A rank-one comparison for the transverse-field Ising model on a graph of six sites and seven bonds

Each site has a spin ½ with Pauli matrices X, Y, Z, and a string is a product of these. Enclose the lowest eigenvalue E₀ of
  (a) H = 2Z₁Z₂ + 2Z₂Z₃ + Z₂Z₄ + Z₃Z₄ + 2Z₃Z₅ + Z₄Z₅ + 2Z₅Z₆ − 4X₁ − 4X₂ − 4X₃ − 5X₄ − 4X₅ − 4X₆
  (b) H = 2Z₁Z₂ + Z₂Z₃ + Z₂Z₄ + Z₃Z₄ + Z₃Z₅ + Z₄Z₅ + 2Z₅Z₆ − 4X₁ − 4X₂ − 4X₃ − 4X₄ − 4X₅ − 4X₆
  (c) H = 2Z₁Z₂ + 2Z₂Z₃ + 2Z₂Z₄ + 2Z₃Z₄ + 2Z₃Z₅ + 2Z₄Z₅ + 2Z₅Z₆ − 3X₁ − 3X₂ − 3X₃ − 3X₄ − 3X₅ − 3X₆

Bounds, including intermediate ones, are rounded outwards (lower ones down, upper ones up). Percentages come from the rounded numbers as printed.

(a) Write H = T + V, with T the field. Flipping all spins changes neither. In the Z basis and in binary order from all up, with the first spin kept up, V = 11, 7, 1, 5, 5, 1, −1, 3, 1, −3, −1, 3, −1, −5, 1, 5, 1, −3, −9, −5, −1, −5, −7, −3, −1, −5, −3, 1, 1, −3, 3, 7. Adding the two minima gives E₀ ≥ −25 − 9 = −34.

By Perron–Frobenius the ground state is even under that flip, and an even excitation of T's ground state φ reverses at least two X's. In the even sector, T's lowest level is −25 and its next is Δ = 2(4 + 4) = 16 higher, so there T ≥ −9 − 16|φ⟩⟨φ|. With D = V + 17.17, this gives H + 26.17 ≥ D − Δ|φ⟩⟨φ|. As D is positive, the right side is nonnegative just when ⟨φ|D⁻¹|φ⟩ ≤ 1/Δ, and φ weights all configurations equally. Counting equal values of V together, 32⟨φ|D⁻¹|φ⟩ is
  1/8.17 + 1/10.17 + 4/12.17 + 5/14.17 + 5/16.17 + 7/18.17 + 3/20.17 + 3/22.17 + 2/24.17 + 1/28.17 ≤ 1.9991 ≤ 32/16,
which proves E₀ ≥ −26.17.

For an upper bound, start from the state with X₁ = X₂ = X₃ = X₄ = X₅ = X₆ = 1. With c = cos θ and s = sin θ, U = exp(iθG/2) has U†PU = cP + i·sPG if P anticommutes with G. Apply U in turn for
  G = Y₅Z₆, c₁ = 24/25, s₁ = −7/25
  G = Y₃Z₅, c₂ = 24/25, s₂ = −7/25
  G = Y₂Z₃, c₃ = 24/25, s₃ = −7/25
  G = Y₁Z₂, c₄ = 24/25, s₄ = −7/25
Only products of the fixed strings have nonzero means in the starting state, so ⟨Z₁Z₂⟩ = s₄ = −7/25, ⟨Z₂Z₃⟩ = s₃ = −7/25, ⟨Z₂Z₄⟩ = ⟨Z₃Z₄⟩ = ⟨Z₄Z₅⟩ = 0, ⟨Z₃Z₅⟩ = s₂ = −7/25, ⟨Z₅Z₆⟩ = s₁ = −7/25, ⟨X₁⟩ = c₄ = 24/25, ⟨X₂⟩ = c₃c₄ = 576/625, ⟨X₃⟩ = c₂c₃ = 576/625, ⟨X₄⟩ = 1, ⟨X₅⟩ = c₁c₂ = 576/625, ⟨X₆⟩ = c₁ = 24/25. This gives ⟨H⟩ = 2·(−7/25) + 2·(−7/25) + 2·(−7/25) + 2·(−7/25) − 4·(24/25) − 4·(576/625) − 4·(576/625) − 5 − 4·(576/625) − 4·(24/25) = −25.9792.

Hence −26.17 ≤ E₀ ≤ −25.9792, a gap of 19% of the trial energy's depth below the lowest level of the field alone (at −25). Numerically (uncertified) E₀ ≈ −26.1162, so the upper bound has 72% of the slack.

(b) Now V = 9, 5, 1, 5, 3, −1, −1, 3, 3, −1, −1, 3, 1, −3, 1, 5, 1, −3, −7, −3, −1, −5, −5, −1, −1, −5, −5, −1, 1, −3, 1, 5. Adding the two minima gives E₀ ≥ −24 − 7 = −31.

In the even sector, T's lowest level is −24 and its next is Δ = 2(4 + 4) = 16 higher, so there T ≥ −8 − 16|φ⟩⟨φ|. With D = V + 16.79, this gives H + 24.79 ≥ D − Δ|φ⟩⟨φ|. Then 32⟨φ|D⁻¹|φ⟩ is
  1/9.79 + 4/11.79 + 4/13.79 + 8/15.79 + 6/17.79 + 4/19.79 + 4/21.79 + 1/25.79 ≤ 1.9999 ≤ 32/16,
which proves E₀ ≥ −24.79.

For an upper bound, take these blocks side by side (unnormalized, with Z = 1 on ↑):
  3|↑↑⟩ + 4|↑↓⟩ + 4|↓↑⟩ + 3|↓↓⟩ on sites 1 and 2, with ⟨X₁⟩ = ⟨X₂⟩ = 24/25, ⟨Z₂⟩ = 0, ⟨Z₁Z₂⟩ = −7/25
  |↑↑⟩ + |↑↓⟩ + |↓↑⟩ + |↓↓⟩ on sites 3 and 4, with ⟨X₃⟩ = ⟨X₄⟩ = 1, ⟨Z₃⟩ = ⟨Z₄⟩ = ⟨Z₃Z₄⟩ = 0
  3|↑↑⟩ + 4|↑↓⟩ + 4|↓↑⟩ + 3|↓↓⟩ on sites 5 and 6, with ⟨X₅⟩ = ⟨X₆⟩ = 24/25, ⟨Z₅⟩ = 0, ⟨Z₅Z₆⟩ = −7/25
A term's mean is the product of its parts' means in the blocks. This gives ⟨H⟩ = 2·(−7/25) + 2·(−7/25) − 4·(24/25) − 4·(24/25) − 4 − 4 − 4·(24/25) − 4·(24/25) = −24.48.

Hence −24.79 ≤ E₀ ≤ −24.48, a gap of 65% of the trial energy's depth below the lowest level of the field alone (at −24). Numerically E₀ ≈ −24.7713, so the upper bound has 94% of the slack.

(c) Now V = 14, 10, 2, 6, 2, −2, −2, 2, 2, −2, −2, 2, −2, −6, 2, 6, 2, −2, −10, −6, −2, −6, −6, −2, −2, −6, −6, −2, 2, −2, 6, 10. Adding the two minima gives E₀ ≥ −18 − 10 = −28.

In the even sector, T's lowest level is −18 and its next is Δ = 2(3 + 3) = 12 higher, so there T ≥ −6 − 12|φ⟩⟨φ|. With D = V + 14.07, this gives H + 20.07 ≥ D − Δ|φ⟩⟨φ|. Then 32⟨φ|D⁻¹|φ⟩ is
  1/4.07 + 6/8.07 + 11/12.07 + 8/16.07 + 3/20.07 + 2/24.07 + 1/28.07 ≤ 2.6666 ≤ 32/12,
which proves E₀ ≥ −20.07.

For an upper bound, take these blocks side by side:
  3|↑↑↑⟩ + 4|↑↑↓⟩ + 6|↑↓↑⟩ + 4|↑↓↓⟩ + 4|↓↑↑⟩ + 6|↓↑↓⟩ + 4|↓↓↑⟩ + 3|↓↓↓⟩ on sites 1, 2 and 3, with ⟨X₁⟩ = ⟨X₃⟩ = 72/77, ⟨X₂⟩ = 68/77, ⟨Z₂⟩ = ⟨Z₃⟩ = 0, ⟨Z₁Z₂⟩ = ⟨Z₂Z₃⟩ = −27/77
  3|↑↑↑⟩ + 4|↑↑↓⟩ + 6|↑↓↑⟩ + 4|↑↓↓⟩ + 4|↓↑↑⟩ + 6|↓↑↓⟩ + 4|↓↓↑⟩ + 3|↓↓↓⟩ on sites 4, 5 and 6, with ⟨X₄⟩ = ⟨X₆⟩ = 72/77, ⟨Z₄⟩ = ⟨Z₅⟩ = 0, ⟨X₅⟩ = 68/77, ⟨Z₄Z₅⟩ = ⟨Z₅Z₆⟩ = −27/77
This gives ⟨H⟩ = 2·(−27/77) + 2·(−27/77) + 2·(−27/77) + 2·(−27/77) − 3·(72/77) − 3·(68/77) − 3·(72/77) − 3·(72/77) − 3·(68/77) − 3·(72/77) = −1488/77 ≤ −19.3246.

Hence −20.07 ≤ E₀ ≤ −19.3246, a gap of 56% of the trial energy's depth below the lowest level of the field alone (at −18). Numerically E₀ ≈ −19.9378, so the upper bound has 82% of the slack.